Magnetization steps of spins 3/2 on a tube of 3 stacked triangles

All 9 sites have spin s = 3/2. H = Σ J Sᵢ·Sⱼ over 15 bonds:
J = 1 on 1–2, 1–3, 1–4, 2–3, 2–5, 3–6, 4–5, 4–6, 4–7, 5–6, 5–8, 6–9, 7–8, 7–9, 8–9
Bound the lowest energy E(S) of each total spin. With M the total Sᶻ, which M are provably the ground state's in H − hM?

Bounds on E(S) are rounded outwards (lower ones down, upper ones up). Gaps, steps and percentages come from the printed numbers.

The polarized state has E(27/2) = 15×2.25 = 33.75. A magnon Σ uᵢS⁻ᵢ lowers this by ε if εuᵢ = Σⱼ J sⱼ(uᵢ − uⱼ). Here Σⱼ J sⱼ is 4.5 on {1,2,3,7,8,9} and 6 on {4,5,6}, which leads to ε(ε − 3/2)(ε − 9/2)³(ε − 6)²(ε − 9)² = 0. The largest ε is 9 (2-fold). With each spin split into 2s spins 1/2, magnons are bosons whose hard cores and SᶻSᶻ repulsion (J > 0) only raise the energy, so E(27/2 − k) ≥ 33.75 − 9k, and ε is the saturation field. A mode with this ε has u = 2 on {5}, 1 on {1,7}, −1 on {2,8} and −2 on {4}, and 0 elsewhere.

For S = 21/2, split H − (47/6)M into solvable pieces, whose minima add up to a lower bound. S(A) sums the spins on the sites A, and a ⊗ b → c gives the sizes of two spins and of their sum. M′ is a piece's own M:
  (1/3) S₁·S₄ − M′ is least at 3/2 ⊗ 3/2 → 2: (1/3)×(−3/4) − 1×2 = −9/4; likewise S₂·S₅, S₃·S₆, S₄·S₇, S₅·S₈ and S₆·S₉
  (2/3) S₄·S(1,7) − (7/3)M′ is least at 3/2 ⊗ 3 → 5/2: (2/3)×(−7/2) − (7/3)×(5/2) = −49/6; likewise S₅·S(2,8) and S₆·S(3,9)
  (1/2) S(1,2,3)² − (9/2)M′ is least at spin 7/2: (1/2)×(63/4) − (9/2)×(7/2) = −63/8; likewise S(7,8,9)²
  (1/2) S(4,5,6)² − (7/2)M′ is least at spin 5/2: (1/2)×(35/4) − (7/2)×(5/2) = −35/8
Bonds in several pieces get their full J: 2/3 + 1/3 = 1 on 1–4 (and bonds equivalent by symmetry). The pieces' fields total 9/2 + 7/3 + 1 = 47/6 on 1, 2, 3, 7, 8, 9; 7/2 + 7/3 + 2×1 = 47/6 on 4, 5, 6. Subtract the squares' s(s+1) terms, 135/8. The sum is −6×9/4 − 3×49/6 − 2×63/8 − 35/8 − 135/8 = −75, so at M = S, E(S) ≥ −75 + (47/6)S.

A moment bound minimizes ⟨H⟩ requiring only ⟨O†O⟩ ≥ 0 for spin polynomials O of a given degree (at degree 3, scalars and vectors on connected sites), and that S² acts as S(S+1) in the moments used. From degree 2 it also uses two facts about a sector's lowest state: ⟨[H, Sᵢ·Sⱼ×Sₖ]⟩ = 0, and ⟨[O, [H, O]]⟩ ≥ 0 for O = Σ c Sᵢ·Sⱼ. At S = 21/2 the sizes are 6 (<0.1 s), 80 (<0.1 s) and 427 (0.6 s) moments. Certified bounds on E(S), with the pieces retuned for each S:
S | multiplets | magnons ≥ | pieces ≥ | degree 1 ≥ | degree 2 ≥ | degree 3 ≥ | trial ≤
25/2 | 8 | 24.750 | 24.750 | 12.468 | 24.477 | 24.749 | 24.750
23/2 | 36 | 15.750 | 15.750 | 4.610 | 16.018 | 16.360 | 16.549
21/2 | 120 | 6.750 | 7.250 | −2.559 | 8.347 | 8.801 | 9.041
19/2 | 321 | −2.250 | −0.250 | −9.056 | 1.434 | 1.971 | 2.338
17/2 | 720 | −11.250 | −7.000 | −14.897 | −4.749 | −4.165 | −3.733
15/2 | 1392 | −20.250 | −13.250 | −20.096 | −10.213 | −9.630 | −9.192
13/2 | 2352 | −29.250 | −18.750 | −24.661 | −14.972 | −14.435 | −13.926
11/2 | 3501 | −38.250 | −23.750 | −28.603 | −19.061 | −18.583 | −18.070
9/2 | 4600 | −47.250 | −27.750 | −31.928 | −22.507 | −22.076 | −21.644
7/2 | 5300 | −56.250 | −30.750 | −34.642 | −25.326 | −24.914 | −24.488
5/2 | 5256 | −65.250 | −32.250 | −36.748 | −27.520 | −27.102 | −26.746
3/2 | 4269 | −74.250 | −33.750 | −38.250 | −29.080 | −28.645 | −28.403
1/2 | 2400 | −83.250 | −33.750 | −39.150 | −29.991 | −29.532 | −29.385

Relative to the spectrum's width, about 33.75 + 29.385 = 63.135, the worst gaps to the trial energies are 85% for magnons (at S = 1/2), 9.9% for pieces (at S = 7/2), 19% for degree 1 (at S = 25/2), 1.7% for degree 2 (at S = 13/2) and 0.81% for degree 3 (at S = 11/2).

M = S is lowest wherever its trial energy − hS is below the lower bound − hS′ of every other spin S′. That proves these steps below saturation:
  M = 1/2 between h = 0 and −28.645 + 29.385 = 0.74
  M = 3/2 between h = −28.403 + 29.532 = 1.129 and −27.102 + 28.403 = 1.301
  M = 21/2 between h = 9.041 − 1.971 = 7.07 and 16.36 − 9.041 = 7.319
  M = 23/2 between h = 16.549 − 8.801 = 7.748 and 24.75 − 16.549 = 8.201
  M = 25/2 between h = 24.75 − 16.36 = 8.39 and 33.75 − 24.75 = 9
The widest of these, at 1/27 of the full M, spans 8.2% of the saturation field. The table leaves M = 5/2, 7/2, 9/2, 11/2, 13/2, 15/2, 17/2 and 19/2 undecided.